Temple's bound by hand for the lowest Pᵉ level of charges −3, −2, +6 with masses 1, 2, ∞

Particles 1, 2 and 3 have charges −3, −2, +6 and masses 1, 2, ∞, and move in continuous space. With ħ = 1,
H = p₁²/2 + p₂²/4 − 18/r₁ − 12/r₂ + 6/r₁₂,
where r₁ and r₂ are measured from particle 3.
The Pᵉ sector has L = 1 and even parity. It has no s orbitals, so its continuum starts at E∞ = −40.5, the 2p energy of the pair (1, 3). Enclose its lowest level E₁ with a single exponential, relative to the binding energy B = E∞ − E₁.

Bounds are rounded outwards (lower ones down, upper ones up). Gaps and the final percentages come from the printed numbers.

The next level. Removing the positive term 6/r₁₂ lowers the first levels to −76.5 (2p2p), −56.5 (2p3p), −54 (3p2p) and −49.5 (2p4p). On 2p2p, 2p3p and 3p2p, r₁₂ has the matrix D ≈ [0.35397, −0.050760, −0.083244; −0.050760, 0.59956, −0.0074289; −0.083244, −0.0074289, 0.73142], and by Cauchy–Schwarz 1/r₁₂ is at least the operator that is D⁻¹ on them and 0 elsewhere (Bazley's projection). Adding 6D⁻¹ to their energies gives [−58.8557, 1.5189, 2.0235; 1.5189, −46.3607, 0.2758; 2.0235, 0.2758, −45.5637], with eigenvalues −59.322, −46.408 and −45.050. 2p4p and the higher states stay put, so, rounding down, E₂ ≥ −49.5. With no level in between, (H − E₁)(H + 49.5) ≥ 0, which is Temple's E₁ ≥ ⟨H⟩ − σ²/(−49.5 − ⟨H⟩) for a state with ⟨H⟩ < −49.5 and variance σ².

An uncorrelated function. Take φ = A exp(−7.5r₁ − 11.5r₂), with wⱼ = xⱼ + iyⱼ, A = w₁z₂ − z₁w₂ and θᵢ the angle at particle i:
Hφ/φ = −61.1875 − 3/r₁ − 0.5/r₂ + 6/r₁₂.
Here ⟨1/r₁⟩ = 3.75, ⟨1/r₂⟩ = 5.75 and ⟨1/r₁₂⟩ ≈ 2.941584, so ⟨H⟩ ≈ −61.187500 − 11.250000 − 2.875000 + 17.649504 = −57.662996, which rounds up to −57.662. Also ⟨1/r₁₂²⟩ ≈ 10.78258, ⟨1/r₁²⟩ = 18.75, ⟨1/(r₁r₁₂)⟩ ≈ 12.81530, ⟨1/r₂²⟩ = 529/12 and ⟨1/(r₂r₁₂)⟩ ≈ 18.07782. The covariances of 1/r₁, 1/r₂ and 1/r₁₂ are
[4.688, 0, 1.784; 0, 11.02, 1.164; 1.784, 1.164, 2.130].
Weighted by the coefficients in Hφ/φ, the diagonal gives 42.192 + 2.755 + 76.680 and the cross terms −71.208, so σ² ≈ 50.4. Subtracting 50.4/8.162 gives −63.84 ≤ E₁ ≤ −57.662.

A correlated function. Take φ = A exp(−8.5r₁ − 12r₂ + 1.15r₁₂):
Hφ/φ ≈ −73.1169 − 1/r₁ + 2.55/r₁₂ + 9.775 cos θ₁ + 6.9 cos θ₂.
Here ⟨1/r₁⟩ ≈ 3.7925, ⟨1/r₁₂⟩ ≈ 2.8066, ⟨cos θ₁⟩ ≈ 0.79568 and ⟨cos θ₂⟩ ≈ 0.56361, so ⟨H⟩ ≈ −73.1169 − 3.7925 + 7.1568 + 7.7778 + 3.8889 = −58.0859, which rounds up to −58.085. The covariances of 1/r₁, 1/r₁₂, cos θ₁ and cos θ₂ are
[5.02, 1.74, −0.288, 0.290; 1.74, 1.87, −0.133, −0.0943; −0.288, −0.133, 0.0566, −0.0222; 0.290, −0.0943, −0.0222, 0.130].
Weighted by the coefficients in Hφ/φ, the diagonal gives 5.02 + 12.16 + 5.41 + 6.19 and the cross terms −20.19, so σ² ≈ 8.59. Subtracting 8.59/8.585 gives −59.086 ≤ E₁ ≤ −58.085.

For scale, a separate calculation with 126 Hylleraas terms gives −58.277787 ≤ E₁ ≤ −58.277758, whose upper end gives B ≈ 17.8. These are several choices of exp(−αr₁ − βr₂ + γr₁₂), some tuned on a coarse grid:
choice | α, β, γ | E₁ ≤ | σ² | E₁ ≥ | gap/B
hydrogenic | 9, 12, 0 | −56.367 | 98.1 | −70.7 | 0.81
tuned for ⟨H⟩ at γ = 0 | 7.5, 11, 0 | −57.744 | 51.16 | −63.95 | 0.35
tuned for Temple at γ = 0 | 7.5, 11.5, 0 | −57.662 | 50.4 | −63.84 | 0.35
tuned for ⟨H⟩ | 8.5, 11.5, 1.1 | −58.155 | 8.16 | −59.098 | 0.053
tuned for Temple | 8.5, 12, 1.15 | −58.085 | 8.59 | −59.086 | 0.056
exact cusps | 9, 12, 2 | −57.805 | 25.94 | −60.929 | 0.18

One more term, ψ = (1 + t f) A exp(−8.5r₁ − 12r₂ + 1.15r₁₂), with t chosen for the lower bound:
f | t | E₁ ≤ | σ² | E₁ ≥ | gap/B
r₁₂² | −0.16 | −58.0605 | 8.38 | −59.040 | 0.055
r₁r₂ cos θ₃ | 0.77 | −58.116 | 6.915 | −58.919 | 0.045
(r₁ − r₂)² | 0.47 | −58.108 | 7.20 | −58.945 | 0.047
r₁ | −0.12 | −58.071 | 8.48 | −59.061 | 0.056
r₂ | 0.21 | −58.1259 | 7.93 | −59.046 | 0.052
r₂² | 1.1 | −58.169 | 7.21 | −59.001 | 0.047
The table leaves out f = r₁₂, r₁r₂ and (r₁₂ − r₂), each of which removes under 3% of the lower bound's error. For f = r₁r₂ cos θ₃, in Lehmann's form, E₁ ≥ −49.5 + ‖(H + 49.5)ψ‖²/⟨ψ|H + 49.5|ψ⟩ ≈ −49.5 − (82.30 − 3.992t + 1.941t²)/(8.586 − 0.02914t − 0.04946t²), which at t = 0.77 is at least −58.919.

Measured from −58.277758, that function's upper bound is 0.91% of B higher and its lower bound 3.6% lower, against 102% without repulsion. Bazley's small matrix itself gives E₁ ≥ −59.33, which is 5.9% lower.